Weighted clusters for a compass–Heisenberg-type model on a 1/2-depleted body-centred cubic lattice, J = 1

Spins 1/2 with Pauli matrices σ = (X, Y, Z) sit on an infinite body-centred cubic lattice with 1/2 of its sites removed. Its 3D cell has four sites (A1, A2, B1, B2), and B1(1,0,0) is B1 shifted by (1,0,0) cells. Each cell's eight bonds are equivalent, with K = 1: x-bonds A1–B1(1,0,0), A1–B2, A2–B1(0,−1,0), A2–B2; y-bonds A1–B1, A1–B2(1,1,1), A2–B1, A2–B2(0,0,1).
H = Σ K σᵞᵢσᵞⱼ + J Σ σᵢ·σⱼ counts each bond once, with J = 1. Here γ is the bond's own axis. Bound the ground-state energy per site, e.

Bounds are rounded outwards (lower ones down, upper ones up). Unless stated otherwise, gaps and percentages come from the printed numbers.

Let k be the mean of ⟨σᵞσᵞ⟩ over the bonds and c that of ⟨σ·σ⟩ over the bonds. Then e = 2k + 2c. A symmetry that permutes the bonds' axes permutes X, Y and Z with them, by a rotation that includes time reversal if the permutation is odd. One bond is diagonal in Bell states, with levels −4, 0, 2, 2. Term by term, e ≥ −2 × 4 = −8.0000.

Any state bounds e from above. These repeat a unit along the given cell vectors, perhaps with commuting or disjoint gates on top, so that interval arithmetic can evaluate them on the infinite lattice.
optimized unit | repeated by | e ≤
four unentangled spins | (1,0,0) (0,1,0) (0,0,1) | −3 + 10⁻⁶
four spins with 8 commuting gates exp(−iθSᶻSᶻ), one a bond, in local axes | (1,0,0) (0,1,0) (0,0,1) | −3.6170
one 16-site cluster | (2,1,1) (1,1,−1) (0,1,1) | −3.4571
one 16-site cluster joined by four 4-site gates | (2,1,1) (1,1,−1) (0,1,1) | −3.6722

For Anderson's cluster bound, spread one cell's total couplings, 8 for k and 8 for c, over the matching terms in a cluster, to make an operator W. Averaged over its symmetry copies, ⟨W⟩ = 4e in the ground state, so e ≥ λ/4 for its lowest eigenvalue λ. The weights can be tuned, and other terms added with weights that cancel over equivalent places, since neither changes that average. These are six of 50 clusters tried with tuned weights, each the best trade-off of bound and simplicity in its size range, except IV, picked as a weaker contrast:
I, A1 with its four neighbours: A1, B1, B2, B1(1,0,0), B2(1,1,1)
II, B1 with its four neighbours and two further sites: B1, A1, A2, A1(−1,0,0), A2(0,1,0), B2, B2(0,1,1)
III, a bond with its six neighbours and one further site: A1, B1(1,0,0), A2(1,1,0), B2(1,1,1), A2(1,0,0), B2, A1(1,0,0), B1, A2(1,1,1)
IV, a square with four of its eight neighbours and two further sites: A1, B1, A2, B2, A1(−1,0,0), A2(0,1,0), A2(0,0,−1), A1(−1,−1,−1), B1(0,−1,−1), B2(0,1,1)
V, A1 with its four neighbours and six further sites: A1, B1, B2, B1(1,0,0), B2(1,1,1), A2, A2(1,1,0), A2(1,0,0), A2(0,1,0), A2(0,0,−1), A2(1,1,1)
VI, a bond with its six neighbours and four further sites: A1, B1(1,0,0), A2(1,1,0), B2(1,1,1), A2(1,0,0), B2, A1(1,0,0), B1, A2, B2(1,0,0), A2(1,1,1), A1(1,1,1)

The table has certified lower bounds on e, with the number of free weights in brackets. The gap is from a row's best bound to the best trial state's energy, relative to that energy's magnitude, 3.6722.
cluster | sites | bonds | equal weights | tuned weights | added pair terms | added four-site terms | gap | seconds
I | 5 | 4 | −4.2229 | none free | none free | none free | 15% | <0.1
II | 7 | 8 | −4.5684 | −4.1649 (2) | −4.1486 (6) | −4.1461 (12) | 13% | 0.3
III | 9 | 9 | −4.2562 | −4.0694 (16) | −3.9682 (78) | not run | 8.1% | 10
IV | 10 | 12 | −4.4164 | −4.1029 (4) | −4.0745 (20) | not run | 11% | 0.8
V | 11 | 12 | −4.3308 | −4.0516 (4) | −4.0234 (12) | not run | 9.6% | 2
VI | 12 | 14 | −4.3816 | −3.9985 (26) | not run | not run | 8.9% | 8
On III, tuned weights close 32% of the gap from −4.2562 and added pair terms 17%. The 9 sites of III beat the 10 of IV by 0.1063.

Number the sites of V from 1 to 11. Each row's terms share its weight evenly.
for | terms | equal weight | mean in a ground state of that W | tuned weight
k | 1–2, 1–3, 1–4, 1–5 | 8/3 | −0.497 | 8.5
k | 2–6, 3–6, 4–7, 5–7 | 8/3 | −0.593 | −1.5
k | 2–9, 3–10, 4–8, 5–11 | 8/3 | −0.697 | 1
c | 1–2, 1–3, 1–4, 1–5 | 8/3 | −1.206 | 5.4
c | 2–6, 3–6, 4–7, 5–7 | 8/3 | −1.534 | 1.6
c | 2–9, 3–10, 4–8, 5–11 | 8/3 | −1.970 | 1
Equal weights let c be −1.970 on 2–9 but −1.206 on the equivalent 1–2. Tuning gives these two terms the weights 0.25 and 1.4, and both means become −1.444 in a mixture of the tuned W's lowest states. With these rounded weights, interval Cholesky factorization proves W ≥ −16.2065, so e ≥ −4.0517. The table's −4.0516 comes from a separate certificate, with the weights tuned to seven decimals.

That optimum still tells apart operators that the lattice makes equivalent. Added terms equalize the sets (a), (b) and (c) in turn, each the best of up to four tried, using four of the eight further free weights.
set | added terms | mean just before its turn | weight
(a) | X₁X₂, X₁X₅, Y₁Y₃, Y₁Y₄ | −0.535 | 5.3
(a) | X₂X₆, X₅X₇, Y₃Y₆, Y₄Y₇ | −0.569 | −3.1
(a) | X₄X₈, X₃X₁₀, Y₂Y₉, Y₅Y₁₁ | −0.572 | −2.2
(b) | X₁X₈, X₁X₁₀, Y₁Y₉, Y₁Y₁₁ | 0.347 | −0.8
(b) | X₁X₉, X₁X₁₁, Y₁Y₈, Y₁Y₁₀ | 0.394 | 0.8
(c) | X₈X₁₀, Y₉Y₁₁ | 0.481 | −0.2
(c) | X₉X₁₁, Y₈Y₁₀ | 0.566 | 0.2
The six earlier weights are now 6.5, 0.4, 1.1, 4.3, 2, 1.7. With this rounding, W ≥ −16.0980, so e ≥ −4.0245, a gain of 0.0272. With unrounded weights, the three steps bring 65%, 27% and 8% of the gain. The table's −4.0234 comes from a separate certificate, with all twelve free weights tuned to seven decimals.

The best lower bound is the table's entry for III with added pair terms, whose certificate isn't printed. So −3.9682 ≤ e ≤ −3.6722, which is 0.6722 to 0.9682 below the unentangled state's −3. Diagonalizing 16 sites with periods (1,2,1) (1,0,1) (1,0,−1) gives an uncertified −3.8418.
uncertified mean | optimum of cluster III | best trial state | difference × coefficient in e
k | −0.5594 | −0.5362 | 0.0464
c | −1.4246 | −1.2999 | 0.2494
The last column adds up to 0.2958, which differs from cluster III's gap of 0.2960 owing to rounding.

Retuning cluster V, without added terms, at other values of J gives these bounds, beside its uncertified means:
J | e ≥ | k | c
0.25 | −1.9083 | −0.60 | −1.40
0.5 | −2.6151 | −0.59 | −1.43
0.75 | −3.3311 | −0.59 | −1.44
1.25 | −4.7750 | −0.58 | −1.45
1.5 | −5.5002 | −0.57 | −1.45
2 | −6.9546 | −0.56 | −1.46
Used as a trial state at another J, the original ground state has energy e + (2c)(J − 1), which can't be below that row's bound. Since e ≤ −3.6722, J = 2 gives c ≥ (−6.9546 + 3.6722)/2 ≥ −1.642 and J = 0.25 gives c ≤ (−1.9083 + 3.6722)/(−1.5) ≤ −1.175.